Ising model on the fcc lattice, with J₁, J₂, J₃, J₆ and h

The infinite fcc lattice consists of the integer points (x, y, z) with x + y + z even, with metric R² = x² + y² + z². Each site has a spin σ = ±1, and H = Σ J σᵢσⱼ − Σ h σᵢ, counting each pair once, with couplings labelled by symmetry class.

class | R² | example | pairs per site
1 | 2 | (0,0,0) to (1,1,0) | 6
2 | 4 | (0,0,0) to (2,0,0) | 3
3 | 6 | (0,0,0) to (2,1,1) | 12
6 | 12 | (0,0,0) to (2,2,2) | 4

Bound the ground-state energy per site, E₀, for (J₁, J₂, J₃, J₆, h) = (−6, 1, 2, 1, 1), (5, 1, −1, 1, 37), (6, 2, −1, 2, 73), (6, −1, 1, 1, 21) and (5, 2, 1, 1, 100).

With spatial averages M = ⟨σ⟩ and C = ⟨σᵢσⱼ⟩, the energy per site is E = 6J₁C₁ + 3J₂C₂ + 12J₃C₃ + 4J₆C₆ − hM. An inequality that holds in every state of a small cluster can be averaged over all the cluster's symmetry images. That makes it a linear constraint on these moments in any configuration, periodic or not. Below, a, b, c, … are the values on a cluster's sites, in order, and brackets give the classes of their pairs. Each step adds a constraint that the last optimum violates, and minimizes E again. The steps were picked from a wider search, with the final certificate known.

For (−6, 1, 2, 1, 1), E = −M − 36C₁ + 3C₂ + 24C₃ + 4C₆. Term by term, E ≥ −68 at the moments (M, C₁, C₂, C₃, C₆) = (1, 1, −1, −1, −1).
On the pair a (0,0,0), b (2,2,2) [in class 6], L₁ = ⟨(1−a)(1−b)⟩ = 1 − 2M + C₆ ≥ 0. It was −2 at the last optimum; now linear programming gives E ≥ −67 at (0, 1, −1, −1, −1).
On the triangle a (0,0,0), b (1,1,0), c (−1,0,1) [ab, ac in class 1; bc in 3], ⟨(b+c−a)²⟩ = 3 − 4C₁ + 2C₃ ≥ 1, as the sum is odd, so L₂ = 1 − 2C₁ + C₃ ≥ 0. It was −2; now E ≥ −31 at (0, 0, −1, −1, −1).
On (1,2,−1), (0,0,0), (2,1,1) [all pairs in class 3], (a+b+c)² ≥ 1 gives L₃ = 1 + 3C₃ ≥ 0. It was −2; now E ≥ −27 at (0, 1/3, −1, −1/3, −1).
On (0,0,0), (2,0,0), (1,1,0) [ac, bc in 1; ab in 2], (a+b−c)² ≥ 1 gives L₄ = 1 − 2C₁ + C₂ ≥ 0. It was −2/3; now E ≥ −25 at (0, 1/3, −1/3, −1/3, −1).
On a (2,1,−1), b (0,0,0), c (1,1,0), d (0,2,0), e (2,1,1) [ac, bc, cd, ce in 1; ae, bd in 2; ab, ad, be, de in 3], ⟨(a+b−c+d+e)²⟩ = 5 − 8C₁ + 4C₂ + 8C₃ ≥ 1, so L₅ = 1 − 2C₁ + C₂ + 2C₃ ≥ 0. It was −2/3; now E ≥ −23 at (0, 1/3, 1/3, −1/3, −1).
The certificate is E + 23 = (1/2)L₁ + 15L₂ + L₃ + 3L₅ + (7/2)(1 + C₆), in which no term is negative. From above, a search of periodic cells suggests σ = −1 only where z ≡ 0, 1 mod 4 (4-site cell). Per cell 8 of 24, 4 of 12, 32 of 48 and 16 of 16 pairs are antiparallel, which matches the optimum, so E₀ = −23.
Relative to the ordering energy (a uniformly random configuration’s energy minus this one’s), 23, the gap went 196%, 191%, 35%, 17%, 8.7%, 0, and dropping one constraint reopens it to 4.3% (L₁), 61% (L₂), 8.7% (L₃) or 8.7% (L₅). For general couplings the multipliers are h/2 on L₁, −3J₁ − 3J₂ on L₂, J₁ − J₂ + 4J₃ on L₃, 3J₂ on L₅ and (8J₆ − h)/2 on (1 + C₆). Varying h alone, the proof holds for 0 ≤ h ≤ 8.

For (5, 1, −1, 1, 37), E = −37M + 30C₁ + 3C₂ − 12C₃ + 4C₆. With L₁ to L₅, E ≥ −78 at (1, −1, −1, 1, 1).
On (0,0,0), (1,1,0) [in class 1], L₆ = ⟨(1−a)(1−b)⟩ = 1 − 2M + C₁ ≥ 0. It was −2; now E ≥ −49 at (0, −1, −1, 1, −1).
On the tetrahedron a (0,−1,−1), b (2,0,0), c (1,1,0), d (1,0,1) [bc, bd, cd in 1; ab, ac, ad in 3], ⟨(b+c+d−a−1)²⟩ = 5 − 4M + 6C₁ − 6C₃ ≥ 1, so L₇ = 2 − 2M + 3C₁ − 3C₃ ≥ 0. It was −4; now E ≥ −33 at (0, −1, −1, −1/3, −1).
On the regular tetrahedron a (0,0,0), b (1,1,0), c (1,0,1), d (0,1,1) [all pairs in class 1], ⟨(a+b+c+d−1)²⟩ = 5 − 8M + 12C₁ ≥ 1, so L₈ = 1 − 2M + 3C₁ ≥ 0. It was −2; now E ≥ −51/2 at (1/2, 0, −1, 1/3, 0).
On (0,0,0), (2,0,0) [in class 2], L₉ = ⟨(1−a)(1−b)⟩ = 1 − 2M + C₂ ≥ 0. It was −1; now E ≥ −45/2 at (1/2, 0, 0, 1/3, 0).
On a (1,−1,0), b (0,0,0), c (2,0,0), d (1,1,0), e (1,0,1) [ab, ac, ae, bd, be, cd, ce, de in 1; ad, bc in 2], ⟨(a+b+c+d+e−2)²⟩ = 9 − 20M + 16C₁ + 4C₂ ≥ 1, so L₁₀ = 2 − 5M + 4C₁ + C₂ ≥ 0. It was −1/2; now E ≥ −21 at (1/2, 0, 1/2, 1/3, 0).
On the regular octahedron a (1,0,−1), b (1,−1,0), c (0,0,0), d (2,0,0), e (1,1,0), f (1,0,1) [ab, ac, ad, ae, bc, bd, bf, ce, cf, de, df, ef in 1; af, be, cd in 2], ⟨(a+b+c+d+e+f−3)²⟩ = 15 − 36M + 24C₁ + 6C₂ ≥ 1, so L₁₁ = 7 − 18M + 12C₁ + 3C₂ ≥ 0. It was −1/2; now E ≥ −62/3 at (1/3, −1/9, 1/9, 1/3, −1/3).
The certificate is E + 62/3 = 4L₁ + 4L₇ + 2L₈ + L₁₀ + (2/3)L₁₁. Take σ = −1 only where 4x + 3y − 2z ≡ 0, 1, 4, 9 mod 12 (12-site cell). Per cell 40 of 72, 16 of 36, 48 of 144 and 32 of 48 pairs are antiparallel, which matches the optimum, so E₀ = −62/3.
Relative to the ordering energy, 62/3, the gap went 277%, 137%, 60%, 23%, 8.9%, 1.6%, 0, and dropping one constraint reopens it to 19% (L₁), 39% (L₇), 8.9% (L₈), 1.6% (L₁₀) or 1.6% (L₁₁). As C₁ = −1/9 + (1/3)L₈ + (2/3)L₁₀ − (2/9)L₁₁, any configuration within ε of E₀ has −1/9 − (1/3)ε ≤ C₁ ≤ −1/9 + (2/3)ε.

For (6, 2, −1, 2, 73), E = −73M + 36C₁ + 6C₂ − 12C₃ + 8C₆. With L₁ to L₁₁, E ≥ −116/3 at (2/3, 1/3, 1/3, 5/9, 1/3).
The certificate is E + 116/3 = 8L₁ + 13L₆ + 4L₇ + (13/4)L₉ + (11/12)L₁₁. Take σ = −1 only where 3x + 5y − z ≡ 0 mod 12 (6-site cell). Per cell 12 of 36, 6 of 18, 16 of 72 and 8 of 24 pairs are antiparallel, which matches the optimum, so E₀ = −116/3.
Relative to the ordering energy, 116/3, dropping one constraint reopens the gap to 32% (L₁), 11% (L₆), 15% (L₇), 3.7% (L₉) or 1.9% (L₁₁). The simpler choice of σ = −1 only where 2x + z ≡ 0 mod 4 (4-site cell, D0₂₂ order) has moments (1/2, 0, 2/3, 1/3, 0), so the certificate's nonzero term is L₉ = 2/3, and it lies (13/4)·(2/3) = 13/6 above the lower bound.

For (6, −1, 1, 1, 21), E = −21M + 36C₁ − 3C₂ + 12C₃ + 4C₆. With L₁ to L₁₁, E ≥ −26 at (−1, −1, 1, −1/3, −1).
On the tetrahedron a (2,2,0), b (0,0,2), c (0,0,0), d (2,0,0) [bc, cd, da in 2; ab in 6], one of a ≠ b, b = c, c = d, d = a must fail. Their failure rates obey (1 + C₆)/2 + 3(1 − C₂)/2 ≥ 1, or L₁₂ = 2 − 3C₂ + C₆ ≥ 0. It was −2; now E ≥ −24 at (−1, −1, 1/3, −1/3, −1).
On a (0,−1,−1), b (1,0,−1), c (1,−1,0), d (0,0,0), e (2,0,0), f (1,1,0), g (1,0,1), k (2,1,1) [ab, ac, ad, bc, bd, be, bf, cd, ce, cg, df, dg, ef, eg, ek, fg, fk, gk in 1; bg, cf, de in 2; ae, af, ag, bk, ck, dk in 3; ak in 6], ⟨(a+b+c+d+e+f+g+k−1)²⟩ = 9 − 16M + 36C₁ + 6C₂ + 12C₃ + 2C₆ ≥ 1, so L₁₃ = 4 − 8M + 18C₁ + 3C₂ + 6C₃ + C₆ ≥ 0. It was −8; now E ≥ −33/2 at (1/2, 0, 2/3, −1/3, 0).
On (0,0,0), (2,1,1) [in class 3], L₁₄ = ⟨(1−a)(1−b)⟩ = 1 − 2M + C₃ ≥ 0. It was −1/3; now E ≥ −16 at (1/3, −1/9, 7/9, −1/3, 1/3).
On the sites of L₇, ⟨(a+b+c+d−1)²⟩ = 5 − 8M + 6C₁ + 6C₃ ≥ 1, so L₁₅ = 2 − 4M + 3C₁ + 3C₃ ≥ 0. It was −2/3; now E ≥ −46/3 at (1/3, −1/9, 5/9, −1/9, −1/3).
On the sites of L₁₃, ⟨(2a+b+c+d+e+f+g+k−2)²⟩ = 15 − 36M + 42C₁ + 6C₂ + 18C₃ + 4C₆ ≥ 1, so L₁₆ = 7 − 18M + 21C₁ + 3C₂ + 9C₃ + 2C₆ ≥ 0. It was −4/3; now E ≥ −76/5 at (1/5, −1/5, 11/15, −1/5, 1/5).
The certificate is E + 76/5 = (11/5)L₈ + (49/20)L₁₂ + (27/20)L₁₃ + L₁₅ + (1/10)L₁₆. Take σ = −1 only where 5x + z ≡ 0, 2, 4, 7 mod 10 (10-site cell). Per cell 36 of 60, 4 of 30, 72 of 120 and 16 of 40 pairs are antiparallel, which matches the optimum, so E₀ = −76/5.
Relative to the ordering energy, 76/5, the gap went 71%, 58%, 8.6%, 5.3%, 0.88%, 0, and dropping one constraint reopens it to 9.6% (L₈), 26% (L₁₂), 58% (L₁₃), 2.6% (L₁₅) or 0.88% (L₁₆). For general couplings the multipliers are (6J₁ − 6J₂ − 28J₃ − 24J₆ + h)/5 on L₈, (4J₁ − 14J₂ + 8J₃ + 24J₆ − h)/20 on L₁₂, (12J₁ − 2J₂ + 24J₃ − 8J₆ − 3h)/20 on L₁₃, 4J₃ − J₂ − 4J₆ on L₁₅ and (4J₂ + 16J₆ + h − 4J₁ − 8J₃)/10 on L₁₆. Varying h alone, the proof holds for 20 ≤ h ≤ 30. Below 20 the structure is beaten by σ = −1 only where y ≡ 0 mod 2 (2-site cell, L1₀ order), with moments (0, −1/3, 1, −1/3, 1).

For (5, 2, 1, 1, 100), E = −100M + 30C₁ + 6C₂ + 12C₃ + 4C₆. With L₁ to L₁₆, E ≥ −148/3 at (2/3, 1/3, 1/3, 1/3, 1/3).
On a (1,0,−1), b (1,−1,0), c (0,0,0), d (2,0,0), e (1,1,0), f (0,−1,1), g (1,0,1), k (0,1,1) [ab, ac, ad, ae, bc, bd, bf, bg, ce, cf, cg, ck, de, dg, eg, ek, fg, gk in 1; ag, be, cd, fk in 2; af, ak, bk, df, dk, ef in 3], ⟨(a+b+c+d+e+f+g+k−5)²⟩ = 33 − 80M + 36C₁ + 8C₂ + 12C₃ ≥ 1, so L₁₇ = 8 − 20M + 9C₁ + 2C₂ + 3C₃ ≥ 0. It was −2/3; now E ≥ −49 at (3/4, 1/2, 1/2, 1/2, 1/2).
The certificate is E + 49 = 4L₁ + (51/2)L₆ + 5L₉ + (21/2)L₁₄ + (1/2)L₁₇. Take σ = −1 only at (0,0,0), with periods (2,2,0), (2,0,2), (0,2,2) (8-site cell). Per cell 12 of 48, 6 of 24, 24 of 96 and 8 of 32 pairs are antiparallel, which matches the optimum, so E₀ = −49.
Relative to the ordering energy, 49, the gap went 0.68%, 0, and dropping one constraint reopens it to 8.2% (L₁), 5.0% (L₆), 3.4% (L₉), 6.1% (L₁₄) or 0.68% (L₁₇). The simpler choice of σ = +1 everywhere has moments (1, 1, 1, 1, 1), so the certificate's nonzero term is L₁₇ = 2, and it lies (1/2)·2 = 1 above the lower bound.

The searches whose results were kept took 2 s.